Choosing moments to bound the energy of benzophenone in the Hubbard model

The molecule is C₁₃H₁₀O, with the SMILES O=C(c1ccccc1)c1ccccc1. Its 14 heavy atoms, numbered in that order, have one π orbital each, and the 15 bonds are 1–2–…–8, 9–10–11–12–13–14, 2–9, 3–8 and 9–14. The Hamiltonian is H = −t Σ hᵢⱼ + Σ εᵢnᵢ + U Σ nᵢ↑nᵢ↓, where hᵢⱼ = Σσ (c†ᵢσ cⱼσ + h.c.) hops along a bond. Here t = 1 and U = 1, so energies are in units of t. The site energy εᵢ is −1 on oxygen 1, and 0 elsewhere.

E₀ is the lowest energy of this finite lattice model with 14 π electrons. Which of 11 families of constraints raise a lower bound on it most cheaply?

Bounds are rounded outwards (lower ones down, upper ones up). Unless stated otherwise, gaps and percentages come from the printed numbers.

The Hückel levels are −2.375, −2, −1.689, −1 (four times), 0.294, 1 (three times), 1.487, 2 and 2.283, so 14 free electrons close a shell below a gap of 1.294, at a total of −20.13. With the interaction, the best determinant found gives E₀ ≤ −16.54505, and a matrix-product state of bond dimension 200 gives E₀ ≤ −16.76828. Their difference, 0.22323, serves as the correlation energy.

A ground state makes the matrix ⟨A†B⟩ positive semidefinite for A, B in any list of operators, and has ⟨A†(Σnᵢ − 14)⟩ = 0, so the least ⟨H⟩ under these conditions is a lower bound. The first list has 1, cᵢσ, nᵢ, nᵢ↑nᵢ↓, cᵢ↑cᵢ↓, the spins Sᵢ and their adjoints. Averaging over spin rotations and the eight permutations of the atoms that preserve H leaves 202 unknown moments, and the bound is −19.81463. No state has the optimal moments found. They make atom 2 empty, single and double with probabilities p₀ = 0.0002, p₁ = 0.9998 and p₂ = 0.0000, for which Cauchy–Schwarz limits √(⟨h₁₂⟩² + ⟨h₂₃⟩² + ⟨h₂₉⟩²) to √(8p₁)(√p₀ + √p₂) = 0.04, yet they have √(1.685² + 0.752² + 0.752²) = 1.99.

At atom 2 the equations of motion are
  [c₂↑, H] = −c₁↑ − c₃↑ − c₉↑ + n₂↓c₂↑,
  [n₂↓c₂↑, H] = n₂↓c₂↑ − (n₂↓c₁↑ − S⁻₂c₁↓ + c†₁↓c₂↑c₂↓) − (n₂↓c₃↑ − S⁻₂c₃↓ + c†₃↓c₂↑c₂↓) − (n₂↓c₉↑ − S⁻₂c₉↓ + c†₉↓c₂↑c₂↓).
They suggest some of these 11 candidates, each taken together with adjoints, spin-rotated images and i ↔ j:
- Hubbard operators: nᵢ↓cᵢ↑ on the 14 atoms
- hops: Σσ c†ᵢσ cⱼσ on the 15 bonds
- singlet pairs: cᵢ↑cⱼ↓ − cᵢ↓cⱼ↑ on the 15 bonds
- spin-dressed electrons: Sᶻᵢcⱼ↑ + S⁻ᵢcⱼ↓ on the 15 bonds
- charge-dressed electrons: nᵢcⱼ↑ on the 15 bonds
- pair-dressed holes: c†ⱼ↓cᵢ↑cᵢ↓ on the 15 bonds
- exchange operators: Sᵢ·Sⱼ on the 15 bonds
- spin-dressed Hubbard operators: Sᶻᵢ(nⱼ↓ − ½)cⱼ↑ + S⁻ᵢ(nⱼ↑ − ½)cⱼ↓ on the 15 bonds
- distant spin dressings: Sᶻᵢcₖ↑ + S⁻ᵢcₖ↓ on the 19 pairs i, k two bonds apart
- distant hops: c†ᵢσ cₖσ′ on the 19 pairs i, k two bonds apart
- four-site density matrices: ρ ⪰ 0 on the 27 connected sets of four

Each round tries every candidate left. The table gives the share of the remaining gap that it closes, and in brackets the moments that it adds. Of those that close at least 2% and a third of the round's largest share, the best per added moment is kept. A row ends when its family is kept, and too large means over 3500 moments. We stop after six rounds. Figures for sets whose bounds aren't printed use unrounded values.

candidate | round 1 | round 2 | round 3 | round 4 | round 5 | round 6
Hubbard operators | 95% (78)
hops | 36% (146) | 0% (136) | 0.3% (136) | 0% (136) | 0.2% (125) | 1% (107)
singlet pairs | 38% (78) | 0% (68) | 0% (68) | 0% (68) | 0% (68) | 0% (61)
spin-dressed electrons | 0% (192) | 55% (261)
charge-dressed electrons | 54% (192) | 30% (261) | 16% (401) | 9% (548) | 7% (711)
pair-dressed holes | 46% (183) | 9% (257) | 5% (397) | 3% (544) | 2% (702) | 23% (842)
exchange operators | 0% (110) | 0% (110) | 0% (110) | 0% (103) | 0.1% (81) | 0.1% (81)
spin-dressed Hubbard operators | 0% (214) | 22% (261) | 29% (375)
distant spin dressings | 0% (265) | 22% (339) | 37% (529) | 60% (717)
distant hops | 0% (327) | 0% (316) | 0% (290) | 0.5% (290) | 0.3% (263) | 1% (244)
four-site density matrices | too large | too large | too large | too large | too large | too large

round | added | moments | largest block | seconds for the kept set | E₀ ≥ | gap/correlation energy
1 | Hubbard operators | 280 | 12 | 0.1 | −16.90672 | 62%
2 | spin-dressed electrons | 541 | 22 | 0.3 | −16.83118 | 28%
3 | spin-dressed Hubbard operators | 916 | 32 | 1 | −16.81324 | 20%
4 | distant spin dressings | 1633 | 43 | 4.1 | −16.78636 | 8.1%
5 | charge-dressed electrons | 2344 | 53 | 14 | −16.78511 | 7.5%
6 | pair-dressed holes | 3186 | 63 | 21 | −16.78119 | 5.8%

The spin-dressed electrons work together with the Hubbard operators: they raise the bound by under 0.001 in round 1, but by 0.07554 in round 2. Once the Hubbard operators are in, the gain from charge-dressed electrons falls from 1.633 to 0.042. Leaving one family out of the final set multiplies its gap by 22 (Hubbard operators), 2.1 (spin-dressed electrons), 1.16 (spin-dressed Hubbard operators), 2.4 (distant spin dressings), 1.37 (charge-dressed electrons) and 1.30 (pair-dressed holes).

Here are some uncertified moments of the optima found, beside the symmetry-averaged trial state's. Spin correlations are left out where the energy needn't fix them yet.

moment | round 1 | round 2 | round 6 | trial state
⟨n₁⟩ | 1.423 | 1.414 | 1.417 | 1.417
⟨n₂⟩ | 0.821 | 0.809 | 0.803 | 0.800
⟨n₃⟩ | 0.999 | 1.001 | 1.003 | 1.003
⟨n₅⟩ | 0.989 | 0.993 | 0.994 | 0.994
⟨n₁↑n₁↓⟩ | 0.464 | 0.463 | 0.470 | 0.472
⟨n₂↑n₂↓⟩ | 0.129 | 0.134 | 0.134 | 0.134
⟨n₃↑n₃↓⟩ | 0.203 | 0.216 | 0.223 | 0.225
⟨n₄↑n₄↓⟩ | 0.178 | 0.189 | 0.197 | 0.199
⟨n₅↑n₅↓⟩ | 0.194 | 0.206 | 0.211 | 0.213
⟨h₁₂⟩ | 1.481 | 1.492 | 1.501 | 1.507
⟨h₂₃⟩ | 0.802 | 0.800 | 0.794 | 0.789
⟨h₃₄⟩ | 1.190 | 1.196 | 1.202 | 1.204
⟨h₄₅⟩ | 1.333 | 1.339 | 1.340 | 1.341
⟨h₅₆⟩ | 1.289 | 1.294 | 1.297 | 1.298
⟨S₁·S₂⟩ | – | −0.255 | −0.255 | −0.257
⟨S₂·S₃⟩ | – | −0.080 | −0.069 | −0.067
⟨S₃·S₄⟩ | – | −0.174 | −0.168 | −0.165
⟨S₄·S₅⟩ | – | −0.218 | −0.211 | −0.208

The mean occupations per one-electron orbital, each rounded on its own, are:

level | round 1 | round 2 | round 6 | trial state
−2.375 | 1.994 | 1.993 | 1.991 | 1.990
−2.000 | 1.991 | 1.994 | 1.991 | 1.990
−1.689 | 1.986 | 1.986 | 1.986 | 1.984
−1.000 | 1.956 | 1.969 | 1.978 | 1.982
0.294 | 0.113 | 0.064 | 0.043 | 0.033
1.000 | 0.023 | 0.020 | 0.016 | 0.015
1.487 | 0.012 | 0.012 | 0.011 | 0.012
2.000 | 0.007 | 0.008 | 0.009 | 0.010
2.283 | 0.003 | 0.007 | 0.008 | 0.008

With the multipliers checked in interval arithmetic, the families kept give −16.78119 ≤ E₀ ≤ −16.76828. For other values of U, here is the bracket with the first list and Hubbard operators, and the share of it that one more family closes. Families that would need 1800 moments or more in the original model are left out.

U | 2 | 4 | 8 | 16
E₀ ≤ | −13.918 | −9.776 | −5.912 | −3.543
E₀ ≥ | −14.389 | −10.972 | −7.384 | −4.568
hops | 0% | 0% | 0% | 0%
singlet pairs | 0% | 0% | 0% | 0%
spin-dressed electrons | 55% | 52% | 52% | 56%
charge-dressed electrons | 26% | 22% | 20% | 16%
pair-dressed holes | 8% | 8% | 5% | 2%
exchange operators | 0% | 0% | 0% | 0%
spin-dressed Hubbard operators | 24% | 30% | 48% | 59%
distant spin dressings | 20% | 20% | 16% | 10%
distant hops | 0% | 0% | 0% | 0%